Lower bounds from spin-reflection positivity for a C₁₀H₁₀ hydrocarbon with one square in the Pariser–Parr–Pople model

The molecule is C₁₀H₁₀, with the SMILES C=CC=CC=CC1=CC=C1. Its 10 carbons, numbered in that order, have one π orbital each, and the 10 bonds are 1–2–…–10 and 7–10. The Hamiltonian is H = −t Σ hᵢⱼ + U Σ nᵢ↑nᵢ↓ + Σ Vᵢⱼ(nᵢ − 1)(nⱼ − 1), where hᵢⱼ = Σσ (c†ᵢσ cⱼσ + h.c.) hops along a bond. Here t = 2.4 eV and U = 8 eV. The geometry is idealized as flat, with bonds of 1.4 Å, regular rings, radial bonds from the rings and 120° angles in the chains; 1–2–3–4, 2–3–4–5, 3–4–5–6, 4–5–6–7 and 5–6–7–10 are trans. The last sum has each pair of atoms once. At r Å apart, Vᵢⱼ is the screened form U/(2√(1 + 0.6117r²)) rounded to 0.01 eV, which at the shortest distances gives 2.70 eV at 1.40 Å, 2.17 eV at 1.98 Å and 1.87 eV at 2.42 Å.

E(M) is the lowest energy of this finite lattice model with 10 π electrons and Sᶻ = M, that is, with total spin at least M. We certify these energies and the spin gap.

Bounds are rounded outwards (lower ones down, upper ones up), unless marked ≈. Differences and percentages come from the printed numbers, and errors marked < are rounded up.

Atoms 1, 3, 5, 7 and 9 form one sublattice, against five in the other, and we start from half the difference, M = 0. Exchange particles and holes for the down spins, with a sign on one sublattice. A state becomes a 252×252 matrix W, indexed by the occupations a of five up electrons and b of five down holes. H acts as L(W) = TW + WT + D∘W, where T is the spinless hopping, ∘ multiplies entries, and D(a, b) = ½Σᵢⱼ Vᵢⱼ(aᵢ − bᵢ)(aⱼ − bⱼ) with Vᵢᵢ = 8 eV. Moving one electron from atom 1 to 2 costs D = 8 − 2.7 = 5.3 eV. The matrix V has no eigenvalue below 4.66 eV, so the cross term −a·Vb is minus a Gram matrix.

Replacing a Hermitian W by |W| can't raise that term and changes no other, so some lowest state has W₀ ⪰ 0 (Lieb). If W ≻ 0 and L(W) ⪰ eW, then E(0) tr(W₀W) = tr(W₀L(W)) ≥ e tr(W₀W). This matrix form of Barta's bound needs only 252×252 factorizations for 63,504 amplitudes. The Hückel levels are ±5.2723, ±4.2612, ±3.0495, ±1.5314 and 0 (twice) eV. W = 1 has L(W) = 2T, so the lowest five give e ≈ 2×(−14.1144) = −28.2288 eV. The best determinant found gives −16.44801 eV and a converged Lanczos vector −18.01841 eV. Errors below are measured from the latter, as shares of the correlation energy between the two, 1.57040 eV.

The matrix exp(−βT) is a projected spin-density-wave state, and multiplying its entries by exp(−gD), a Jastrow factor, keeps it positive (β and g are in 1/eV). With tr W² = 1 and δ = 10⁻⁷ added to the diagonal, the largest e and the Rayleigh quotient bracket E(0) (a dash is below −100):

β | g = 0 | g = 0.02 | g = 0.05 | g = 0.07 | g = 0.1
0.2 | [−20.2, −15.2] | [−20.5, −14.7] | [−21.1, −13.6] | [−21.6, −12.8] | [−22.3, −11.6]
0.4 | [–, −16.8] | [−51, −17.20] | [−19.4, −17.22] | [−19.2, −16.9] | [−20.0, −16.1]
0.5 | [–, −16.6] | [−77, −17.23] | [−23.3, −17.58] | [−18.84, −17.50] | [−19.5, −16.9]
1 | [–, −15.7] | [–, −16.6] | [−46, −17.51] | [−33, −17.77] | [−25.8, −17.71]
2 | [–, −15.3] | [–, −16.2] | [−75, −17.23] | [−56, −17.56] | [−43, −17.61]
5 | [–, −15.2] | [–, −16.2] | [−92, −17.15] | [−67, −17.49] | [−49, −17.55]

The best lower bound here, at β = 0.5 and g = 0.07, errs by 52%, and the best upper bound, at β = 1 and g = 0.07, by 16%. The latter state's own lower bound is worse than that of W = 1. Lanczos vectors grown from W = 1 needn't be positive, so δ is tuned for their lower bounds.

steps | least eigenvalue of W | δ | E(0) ≥ | error | E(0) ≤ | error
4 | −0.03 | 0.1 | −21.61 | 229% | −15.609 | 153%
8 | −0.007 | 0.03 | −19.93 | 122% | −17.823 | 12%
12 | −0.002 | 0.01 | −20.12 | 134% | −17.996 | 1.4%
16 | −3×10⁻⁴ | 0.003 | −18.53 | 33% | −18.0168 | 0.10%
24 | −2×10⁻⁵ | 3×10⁻⁴ | −18.14 | 7.7% | −18.01840 | 0.00064%
32 | −2×10⁻⁶ | 10⁻⁵ | −18.0228 | 0.28% | −18.01841 | <0.0007%

After 82 Lanczos steps, W's eigenvalues begin 0.625, 0.623, 0.191, 0.191 and 0.137. With δ = 10⁻⁹ it proves −18.01842 ≤ E(0) ≤ −18.01841 eV, in 0.6 s. Other sectors go the same way.

M | size of W | free electrons | E(M) ≥ | E(M) ≤ | E(M) − E(M − 1)
0 | 252 | −28.2288 | −18.0185 | −18.0184 | –
1 | 210 | −28.2288 | −17.7510 | −17.7509 | [0.2674, 0.2676]
2 | 120 | −25.1660 | −15.7624 | −15.7623 | [1.9885, 1.9887]
3 | 45 | −19.0670 | −11.8728 | −11.8727 | [3.8895, 3.8897]
4 | 10 | −10.5446 | −6.7124 | −6.7122 | [5.1603, 5.1606]
5 | 1 | 0.0000 | 0.0000 | 0.0000 | [6.7122, 6.7124]

So the ground state is a singlet, and the lowest state of higher spin is 0.2674 to 0.2676 eV above it, against 0.0000 eV for free electrons.